The best order of 6 unequal line charges in a linear harmonic trap

6 classical particles move on the x axis: 1 of kind A (charge q = 2, trap energy 0.5x²), 3 of kind B (charge q = 3, trap energy 0.5x²), 1 of kind C (charge q = 4, trap energy 0.5x²) and 1 of kind D (charge q = 9, trap energy 0.5x²). A pair at distance r adds −qq′ ln r. Find the order in the ground state, and enclose its energy E₀.

Bounds, including the cost of other orders, are rounded outwards (lower ones down, upper ones up), and the closest rival's energy down and its slack up. Percentages come from the printed bounds.

Clusters first. Write each trap energy as kx²/2. The k total 6, so Lagrange's identity bounds the trap energy below by Σ_pairs kk′r²/12, and each pair can be minimized alone.
pair | number | energy | best r | minimum
AB | 3 | (1/12)r² − 6 ln r | 6 | −7.7506
AC | 1 | (1/12)r² − 8 ln r | 6.928 | −11.4848
AD | 1 | (1/12)r² − 18 ln r | 10.392 | −33.1392
BB | 3 | (1/12)r² − 9 ln r | 7.348 | −13.4504
BC | 3 | (1/12)r² − 12 ln r | 8.485 | −19.6600
BD | 3 | (1/12)r² − 27 ln r | 12.728 | −55.1826
CD | 1 | (1/12)r² − 36 ln r | 14.697 | −78.7550
So E₀ ≥ −411.51. The sum of a triple's three such pair energies has the minimum (certified as below) BAB −27.706 (×3), BAC −37.762 (×3), BAD −95.307 (×3), CAD −122.990 (×1), BBB −37.232 (×1), BBC −49.651 (×3), BBD −120.696 (×3), CBD −151.161 (×3). Each pair lies in 4 triples, and dividing the total by 4 gives E₀ ≥ −401.77. The 15 clusters of 4, divided by 6, give −393.12. The 6 clusters of 5, divided by 4, give −387.29.

In a fixed order each pair energy is convex in x′ − x, so it lies above its tangent at trial positions, a constant force qq′/r. The particles then decouple. With G the net force on one from the others, minimizing kx²/2 − Gx gives E ≥ E_trial − Σ (kx − G)²/(2k) for that whole order. Take CBBABD at −8.5, −4.4, −1.7, 0.6, 3.1, 10.9. For each later particle, a row gives the distance, the pair energy and the force on that particle.
C₁ | 4.1, −16.932, 2.927 | 6.8, −23.003, 1.765 | 9.1, −17.666, 0.879 | 11.6, −29.412, 1.034 | 19.4, −106.75, 1.856
B₂ | 2.7, −8.939, 3.333 | 5, −9.657, 1.2 | 7.5, −18.134, 1.2 | 15.3, −73.652, 1.765
B₃ | 2.3, −4.997, 2.609 | 4.8, −14.118, 1.875 | 12.6, −68.41, 2.143
A₄ | 2.5, −5.498, 2.4 | 10.3, −41.979, 1.748
B₅ | 7.8, −55.461, 3.462
particle | G | kx | slack
C₁ | −8.461 | −8.5 | 0.000761
B₂ | −4.571 | −4.4 | 0.0146
B₃ | −1.529 | −1.7 | 0.0146
A₄ | 0.54 | 0.6 | 0.00180
B₅ | 3.047 | 3.1 | 0.00140
D₆ | 10.974 | 10.9 | 0.00274
The rows' pair energies sum to −193.763 − 110.382 − 87.525 − 47.477 − 55.461, and the trap adds 111.640. The minimum for CBBABD is therefore in [−383.004, −382.967].

trial for CBBABD | lower | upper | gap/(Σ_pairs qq′)
equal spacing 3.9 from −9.75, matched to the equilibrium | −426 | −363 | 28%
equilibrium rounded to 0.1 | −383.004 | −382.967 | 0.017%
equilibrium rounded to 0.01 | −382.97540 | −382.97519 | 9.4×10⁻⁵%
equilibrium rounded to 0.001 | −382.9752620 | −382.9752593 | 1.2×10⁻⁶%
Here Σ_pairs qq′ = 224. Measured from the final upper bound, the cluster bounds leave 13%, 8.4%, 4.5% and 1.9%.

The closest rival, CBABBD, taken at −8.4, −4.3, −1.8, 0.4, 3.2, 11, has the unbalanced forces 0.007, −0.053, 0.079, −0.156, −0.013, 0.035, so it can't go below its energy less its slack, −382.403 − 0.018 = −382.421. Certifying all 60 orders (up to reflection) at their equilibria, in interval arithmetic, took 0.1 s. The table has the lowest 14 and the highest two.
rank | order | spacings | E, at least
1 | CBBABD | 4.05, 2.77, 2.26, 2.50, 7.85 | −382.9752601
2 | CBABBD | 4.08, 2.52, 2.16, 2.82, 7.83 | −382.407
3 | CBBBAD | 4.04, 2.76, 2.65, 2.21, 7.72 | −381.33
4 | CABBBD | 4.02, 2.03, 2.61, 2.83, 7.83 | −379.67
5 | BCBABD | 3.14, 3.32, 2.27, 2.50, 7.86 | −376.64
6 | BCABBD | 3.17, 3.07, 2.18, 2.83, 7.84 | −376.11
7 | BCBBAD | 3.13, 3.31, 2.66, 2.20, 7.73 | −374.95
8 | BBBACD | 3.03, 2.70, 2.28, 2.94, 8.07 | −374.41
9 | BBCABD | 3.00, 2.95, 2.66, 2.52, 7.86 | −373.69
10 | BBABCD | 3.06, 2.49, 2.11, 3.30, 8.05 | −373.50
11 | BBACBD | 3.05, 2.49, 2.42, 3.16, 7.83 | −372.21
12 | BBCBAD | 2.99, 2.93, 3.06, 2.20, 7.74 | −371.94
13 | BBBCAD | 3.01, 2.69, 2.99, 2.49, 7.75 | −371.37
14 | BABBCD | 3.00, 1.96, 2.58, 3.31, 8.04 | −370.50
59 | ABDCBB | 1.78, 3.85, 5.21, 2.88, 2.93 | −307.90
60 | ABCDBB | 1.82, 2.72, 5.10, 4.09, 2.91 | −306.60
The first equilibrium's energy is at most −382.9752600. So −382.9752601 ≤ E₀ ≤ −382.9752600, and the ground state is CBBABD. Any inequivalent order costs at least 0.56 more, about 0.25% of Σ_pairs qq′.